Inner projections for two particles on a 4-sphere, with van der Waals repulsion

Two spin-½ fermions on the surface of a 4-sphere in ℝ⁵ have H = −½(∇₁² + ∇₂²) + V, with V = 30/r⁶ along the chord r, for unit radius. E is the second level of symmetry ³Dᵉ, whose states are functions of r times x₁y₁ − x₂y₂.

Bounds are rounded outwards (lower ones down, upper ones up). Gaps come from the printed numbers.

Write the state as f(r) times the free state with orbital momenta 0 and 2. On f, H = 5 + K + V, and means ⟨…⟩ have the weight r⁵(4 − r²)² on [0, 2]. Here Krᵏ = ¼k(k + 10) rᵏ − k(k + 4) rᵏ⁻², so Kr = −5/r + (11/4)r, Kr² = −12 + 6r² and Kr³ = −21r + (39/4)r³. Its levels are 0, 6, 14, 24, … ⟨Krᵏ⟩ = 0 and ⟨r⟩ = 320/231 give ⟨r⁻¹⟩ = 16/21, ⟨r²⟩ = 2, ⟨r³⟩ = 1280/429, ⟨r⁴⟩ = 32/7, ⟨r⁵⟩ = 1024/143, ⟨r⁶⟩ = 80/7, ⟨r⁷⟩ = 4096/221, ⟨r⁸⟩ = 640/21, ⟨r⁹⟩ = 16384/323, ⟨r¹⁰⟩ = 256/3, ⟨r¹¹⟩ = 327680/2261 and ⟨r¹²⟩ = 8192/33.

Schwarz's inequality gives V ≥ |g⟩⟨g|/⟨g²/V⟩ for any g. Choosing g = (K − ε)f makes this weaker repulsion solvable: it lifts as many of K's levels above ε as the quadratic form G = ⟨fg⟩ + ⟨g²/V⟩ has negative directions. Try f = 1 − (1/2)r², with Kf = 6 − 3r² and 1/V = r⁶/30:
⟨f²⟩ = ⟨1 − r² + (1/4)r⁴⟩ = 1 − 2 + 8/7 = 1/7
⟨r⁶f²⟩ = ⟨r⁶ − r⁸ + (1/4)r¹⁰⟩ = 80/7 − 640/21 + 64/3 = 16/7.
So G = (8/105)(ε − 6)² − (1/7)(ε − 6), negative from 6.000 to 7.875. Hence E − 5 ≥ 7.875.

At ε = 13.76, one of two levels must be lifted:
f = 1 − 2.823r + 2.786r² − 0.8769r³
g = 14.115/r − 47.192 + 49.49613r − 21.61936r² + 3.516369r³
⟨fg⟩ ≈ −0.0632448
⟨g²/V⟩ ≈ 0.0632329.
G ≈ −0.0000119 < 0, so E − 5 ≥ 13.76. Bazley's projection on 2, 3, 4, 8 and 16 of K's eigenfunctions gives 12.362, 13.444, 13.689, 13.9359 and 13.9392914.

Building f from the first n of 1, r, r², …, with Rayleigh–Ritz in r, r², r³, …, encloses E − 5. Gaps are relative to V's shift of this level, about 7.94.
n | lower | upper | gap | time
3 | 12.36 | 20.26 | 99% | 20 ms
4 | 13.76 | 14.19 | 5.4% | 20 ms
6 | 13.932 | 13.953 | 0.26% | 20 ms
8 | 13.9373 | 13.9415 | 0.053% | 40 ms
12 | 13.93926 | 13.93942 | 0.0020% | 70 ms
16 | 13.9392916 | 13.9392953 | 4.7×10⁻⁵% | 0.13 s
24 | 13.9392934650 | 13.9392934744 | 1.2×10⁻⁷% | 0.27 s
So 18.9392934650 ≤ E ≤ 18.9392934744.